Ground-state bootstrap of a Fermi–Pasta–Ulam–Tsingou chain with fixed ends

On the whole of ℝ², with ħ = 1, H = ½(p_x² + p_y²) + V and
  V = 0.5[x³ + (y − x)³ − y³] + [x⁴ + (y − x)⁴ + y⁴].
Bound the ground energy E₀ on both sides.

Bounds, including derived ones, are rounded outwards (lower ones down, upper ones up). Widths and growth factors come from the printed numbers, and keep two significant digits.

Expanded, V = 2x⁴ − 4x³y + 6x²y² − 4xy³ + 2y⁴ + 1.5x²y − 1.5xy². The ground state is invariant under (x, y) → (−y, −x). The partial derivatives of V are
  V_x = 8x³ − 12x²y + 12xy² − 4y³ + 3xy − 1.5y²
  V_y = −4x³ + 12x²y − 12xy² + 8y³ + 1.5x² − 3xy
Stationarity, ⟨[H, O]⟩ = 0, gives
  O = xp_x: ⟨p_x²⟩ = 8⟨x⁴⟩ − 12⟨x³y⟩ + 12⟨x²y²⟩ − 4⟨xy³⟩ + 3⟨x²y⟩ − 1.5⟨xy²⟩
  O = p_x: 8⟨x³⟩ − 12⟨x²y⟩ + 12⟨xy²⟩ − 4⟨y³⟩ + 3⟨xy⟩ − 1.5⟨y²⟩ = 0
So E₀ = ⟨ε⟩, with ε = 6x⁴ − 12x³y + 18x²y² − 12xy³ + 6y⁴ + 3.75x²y − 3.75xy².

Every state has ⟨O†O⟩ ≥ 0, and the ground state also has ⟨O†[H, O]⟩ ≥ 0, as O cannot lower its energy. For O = ∂_x + W, with a polynomial W, these are ⟨P⟩ ≥ 0 and ⟨N⟩ ≥ 0, where
  P = xV_x + W² − W_x, N = ½V_xx − 2WV_x + 0.5|∇W|², and likewise in the other variables.

From below:
  O = ∂_x + 1.9x − 0.5y + 0.2x² + 0.3xy − 0.2y²: P₁ = 8.04x⁴ − 11.88x³y + 12.01x²y² − 4.12xy³ + 0.04y⁴ + 0.76x³ + 3.94x²y − 2.56xy² + 0.2y³ + 3.61x² − 1.9xy + 0.25y² − 0.4x − 0.3y − 1.9
  O = ∂_y − 0.5x + 1.9y + 0.2x² − 0.3xy − 0.2y²: P₂ = 0.04x⁴ − 4.12x³y + 12.01x²y² − 11.88xy³ + 8.04y⁴ − 0.2x³ + 2.56x²y − 3.94xy² − 0.76y³ + 0.25x² − 1.9xy + 3.61y² + 0.3x + 0.4y − 1.9
  ε − 0.5P₁ − 0.5P₂ = 1.96x⁴ − 4x³y + 5.99x²y² − 4xy³ + 1.96y⁴ − 0.28x³ + 0.5x²y − 0.5xy² + 0.28y³ − 1.93x² + 1.9xy − 1.93y² + 0.05x − 0.05y + 1.9
This equals 1.33 + vᵀGv, where the positive pivots of G's Gaussian elimination show that it is a sum of squares:
  v = (y², xy, x², y, x, 1), G = [1.96, −2, 1.87, 0.14, −0.093, −1; −2, 2.25, −2, −0.157, 0.157, 0.993; 1.87, −2, 1.96, 0.093, −0.14, −1; 0.14, −0.157, 0.093, 0.07, −0.043, −0.025; −0.093, 0.157, −0.14, −0.043, 0.07, 0.025; −1, 0.993, −1, −0.025, 0.025, 0.57], pivots ≈ 2.0, 0.21, 0.14, 0.043, 0.0048, 0.017
Hence E₀ ≥ 1.33.

From above:
  O = ∂_x + 3.5x − 0.3y: N₃ = −56x⁴ + 88.8x³y − 91.2x²y² + 35.2xy³ − 2.4y⁴ − 21x²y + 12.3xy² − 0.9y³ + 12x² − 12xy + 6y² + 1.5y + 6.17
  O = ∂_y − 0.3x + 3.5y: N₄ = −2.4x⁴ + 35.2x³y − 91.2x²y² + 88.8xy³ − 56y⁴ + 0.9x³ − 12.3x²y + 21xy² + 6x² − 12xy + 12y² − 1.5x + 6.17
  −ε − 0.14N₃ − 0.14N₄ − 0.01V_x + 0.01V_y = 2.176x⁴ − 5.36x³y + 7.536x²y² − 5.36xy³ + 2.176y⁴ − 0.246x³ + 1.152x²y − 1.152xy² + 0.246y³ − 2.505x² + 3.3xy − 2.505y² + 0.21x − 0.21y − 1.7276
This equals −2.58 + vᵀGv:
  v = (y², xy, x², y, x, 1), G = [2.176, −2.68, 1.92, 0.123, −0.254, −1.3; −2.68, 3.696, −2.68, −0.322, 0.322, 1.67; 1.92, −2.68, 2.176, 0.254, −0.123, −1.3; 0.123, −0.322, 0.254, 0.095, −0.02, −0.105; −0.254, 0.322, −0.123, −0.02, 0.095, 0.105; −1.3, 1.67, −1.3, −0.105, 0.105, 0.8524], pivots ≈ 2.2, 0.40, 0.23, 0.014, 0.011, 0.022
Hence E₀ ≤ 2.58.

Give weight 1 to x and y and weight 2 to each momentum. Both conditions, for all O up to a total weight, and stationarity, for products of two such O, form a semidefinite program in the moments. Its least and greatest ⟨H⟩ bound E₀, and its duals are checked exactly. The width between the bounds is relative to the zero-point energy, E₀ − min V ≈ 1.79.

constraints | free moments | lower | upper | width | seconds
⟨V⟩ with position moments only | 8 | −0.0015 | none | — | 0.02
weight 2, without ⟨O†[H, O]⟩ ≥ 0 | 7 | 1.41 | none | — | 0.02
weight 2 (8 operators) | 9 | 1.41 | 2.42 | 0.56 | 0.05
weight 3 (16 operators) | 19 | 1.7822 | 1.836 | 0.030 | 0.1
weight 4 (30 operators) | 29 | 1.786362 | 1.78699 | 3.5×10⁻⁴ | 0.3
weight 5 (50 operators) | 47 | 1.78638052 | 1.78638156 | 5.8×10⁻⁷ | 0.8
weight 6 (80 operators) | 64 | 1.78638055 | 1.78638057 | 1.1×10⁻⁸ | 3

Trial states give E₀ ≤ 1.94 (Hartree product) and E₀ ≤ 1.78638056 (44 oscillator states a variable). The bootstrap's upper bound passes the first at weight 3.

With constraints left out at weight 4, each bound's distance from the opposite end of the best interval, [1.78638055, 1.78638056], grows by the factor in brackets:

restriction | lower | upper
momenta appear in no product | 1.773 (×720) | 2.38 (×970)
no product of two momenta | 1.78618 (×11) | 1.78715 (×1.3)
no O above weight 2 mixes variables | 1.766 (×1100) | 1.836 (×81)
⟨O†[H, O]⟩ ≥ 0 only to weight 3, stationarity kept | 1.7826 (×200) | 1.836 (×81)
⟨O†O⟩ only to weight 3 | 1.7840 (×130) | 1.802 (×26)

The same constraints bound other means. The further columns are uncertified.

mean of | certified at weight 4 | a loose optimum at weight 2, without ⟨O†[H, O]⟩ ≥ 0 | Hartree product state
x | [0.01238, 0.01260] | 0.015 | 0.028
x² | [0.23726, 0.23758] | 0.29 | 0.20
xy | [0.07373, 0.07403] | 0.075 | −0.00076
x⁴ | [0.15666, 0.15678] | 0.13 | 0.11
p_x² | [1.19343, 1.19384] | 0.95 | 1.30

The covariance of x and y is in [0.07388, 0.07419], so they are correlated. The variance of x is at least 0.237, so the dipole sum rule makes its polarizability at least 4 × 0.237² ≥ 0.224. The harmonic approximation min V + ½Σω, with min V ≈ −0.0015 and ω ≈ 0.46, 1.21, gives 0.8335, which is provably too low.